Heisenberg network of six spins with a mode that stretches two bonds

With Pauli matrices X, Y, Z, and no cut-off on the quanta, whose energy is the unit,
H = h + a†a + gV(a + a†), g = 0.4,
h = X₁X₂ + Y₁Y₂ + Z₁Z₂ + X₁X₃ + Y₁Y₃ + Z₁Z₃ + X₂X₃ + Y₂Y₃ + Z₂Z₃ + X₂X₆ + Y₂Y₆ + Z₂Z₆ + X₃X₄ + Y₃Y₄ + Z₃Z₄ + X₃X₅ + Y₃Y₅ + Z₃Z₅ + X₄X₅ + Y₄Y₅ + Z₄Z₅ + X₅X₆ + Y₅Y₆ + Z₅Z₆,
V = X₁X₂ + Y₁Y₂ + Z₁Z₂ + X₄X₅ + Y₄Y₅ + Z₄Z₅.
Enclose the lowest energy E.

Bounds are rounded outwards (lower ones down, upper ones up). Gaps come from the printed numbers.

h has the lowest level −9.764. With |A|² = A†A, dropping |a + gV|² leaves h − 0.16V² ≥ −13.137, where
V² = 6 − 2(X₁X₂ + Y₁Y₂ + Z₁Z₂ + X₄X₅ + Y₄Y₅ + Z₄Z₅) + 2(X₁X₂X₄X₅ + X₁X₂Y₄Y₅ + X₁X₂Z₄Z₅ + Y₁Y₂X₄X₅ + Y₁Y₂Y₄Y₅ + Y₁Y₂Z₄Z₅ + Z₁Z₂X₄X₅ + Z₁Z₂Y₄Y₅ + Z₁Z₂Z₄Z₅).
The bound ignores the commutators
C = [h, V] = 2i(X₁Y₂Z₆ − X₁Z₂Y₆ − Y₁X₂Z₆ + Y₁Z₂X₆ + Z₁X₂Y₆ − Z₁Y₂X₆ + X₄Y₅Z₆ − X₄Z₅Y₆ − Y₄X₅Z₆ + Y₄Z₅X₆ + Z₄X₅Y₆ − Z₄Y₅X₆),
D = [V, C] = 8(X₁X₆ + Y₁Y₆ + Z₁Z₆ − X₂X₆ − Y₂Y₆ − Z₂Z₆ + X₄X₆ + Y₄Y₆ + Z₄Z₆ − X₅X₆ − Y₅Y₆ − Z₅Z₆),
C†C = 48 − 8(X₁X₂ + Y₁Y₂ + Z₁Z₂ + X₁X₆ + Y₁Y₆ + Z₁Z₆ + X₂X₆ + Y₂Y₆ + Z₂Z₆ + X₄X₅ + Y₄Y₅ + Z₄Z₅ + X₄X₆ + Y₄Y₆ + Z₄Z₆ + X₅X₆ + Y₅Y₆ + Z₅Z₆) + 8(X₁Y₂X₄Y₅ − X₁Y₂Y₄X₅ + X₁Z₂X₄Z₅ − X₁Z₂Z₄X₅ − Y₁X₂X₄Y₅ + Y₁X₂Y₄X₅ + Y₁Z₂Y₄Z₅ − Y₁Z₂Z₄Y₅ − Z₁X₂X₄Z₅ + Z₁X₂Z₄X₅ − Z₁Y₂Y₄Z₅ + Z₁Y₂Z₄Y₅).

Eigenstates have ⟨[H, Va]⟩ = ⟨(C − V)a − gV²⟩ = 0. Adding cg times this and its adjoint turns the square into |a + g(1 − c)V − gcC|², and leaves h − g²[(1 + c²)V² − c(1 − c)D + c²C†C]. Its lowest level, a lower bound on E for any c, is at least −12.997 at c = 0.03, −12.932 at 0.05, −12.869 at 0.1, −12.949 at 0.15 and −13.173 at 0.2 (near the best of eleven values tried, 20 ms in all). For c = 0.1 the operator is
h − 0.1616V² + 0.0144D − 0.0016C†C = −1.0464 + 1.336(X₁X₂ + Y₁Y₂ + Z₁Z₂ + X₄X₅ + Y₄Y₅ + Z₄Z₅) + X₁X₃ + Y₁Y₃ + Z₁Z₃ + X₂X₃ + Y₂Y₃ + Z₂Z₃ + X₃X₄ + Y₃Y₄ + Z₃Z₄ + X₃X₅ + Y₃Y₅ + Z₃Z₅ + 0.128(X₁X₆ + Y₁Y₆ + Z₁Z₆ + X₄X₆ + Y₄Y₆ + Z₄Z₆) + 0.8976(X₂X₆ + Y₂Y₆ + Z₂Z₆ + X₅X₆ + Y₅Y₆ + Z₅Z₆) − 0.3232(X₁X₂X₄X₅ + X₁X₂Y₄Y₅ + X₁X₂Z₄Z₅ + Y₁Y₂X₄X₅ + Y₁Y₂Y₄Y₅ + Y₁Y₂Z₄Z₅ + Z₁Z₂X₄X₅ + Z₁Z₂Y₄Y₅ + Z₁Z₂Z₄Z₅) − 0.0128(X₁Y₂X₄Y₅ − X₁Y₂Y₄X₅ + X₁Z₂X₄Z₅ − X₁Z₂Z₄X₅ − Y₁X₂X₄Y₅ + Y₁X₂Y₄X₅ + Y₁Z₂Y₄Z₅ − Y₁Z₂Z₄Y₅ − Z₁X₂X₄Z₅ + Z₁X₂Z₄X₅ − Z₁Y₂Y₄Z₅ + Z₁Y₂Z₄Y₅).

The adiabatic bound works with the coordinate q = (a + a†)/2 instead. The zero-point energy of an oscillator of frequency κ gives a†a ≥ (1 − κ²)q² − (1 − κ)/2, and what is left can be minimized at each q. The lowest level of h + 0.8qV is concave in q, so it lies above its chords, and its slope is at most 4.8 in size. At q = −2.8, −2.4, …, 2.8 it is at least −11.905, −11.316, −10.74, −10.183, −9.656, −9.175, −8.822, −9.765, −10.842, −12.084, −13.495, −15.048, −16.708, −18.441, −20.223. With κ = 0.05 the worst piece is −8.043 − 4.3325q + 0.9975q² − 0.475, at q ≈ 2.172, so E ≥ −13.223. A finer and wider grid gives −13.216 at κ = 0.05, and a coherent state at q = 2.2 gives E ≤ −12.726.

Ritz gives −10.726 with 1 quantum, −11.328 with 2, −12.066 with 4, −12.658 with 8 and −12.77545 with 16. From below, E ≥ x if every 64×64 pivot Fₙ = h + n − x − (n + 1)g²VFₙ₊₁⁻¹V is positive, where a completed square shows Fₙ ≥ n/2 for large n. With that and Ritz at 40 quanta, E is in [−12.7756020, −12.7756019] (0.1 s). Relative to the shift from h's level (≈ 3.01) the gaps are 12% (square), 3.1% (commutator) and 15% (adiabatic).

uncertified means | h | V² | D | C†C
lowest level at c = 0 | −8.61 | 28.26 | 34.46 | 98.91
at c = 0.1 | −8.30 | 30.04 | 30.99 | 99.15
Ritz state, with ⟨a†a⟩ ≈ 4.5 | −8.14 | 30.62 | 28.99 | 98.70

As g varies, with the lower bounds on the left:
g | square | commutator (c) | adiabatic (κ) | E | coherent state
0.1 | −9.903 | −9.879 (0.1) | −10.119 (0.65) | [−9.872, −9.871] | −9.865
0.2 | −10.371 | −10.273 (0.1) | −10.606 (0.35) | [−10.237, −10.236] | −10.208
0.3 | −11.354 | −11.140 (0.1) | −11.458 (0.15) | [−11.055, −11.054] | −10.991
0.4 | −13.137 | −12.869 (0.1) | −13.216 (0.05) | [−12.776, −12.775] | −12.726
0.6 | −19.559 | −19.402 (0.05) | −19.848 (0) | [−19.357, −19.356] | −19.346
0.8 | −29.361 | −29.275 (0.03) | −29.749 (0) | [−29.251, −29.250] | −29.247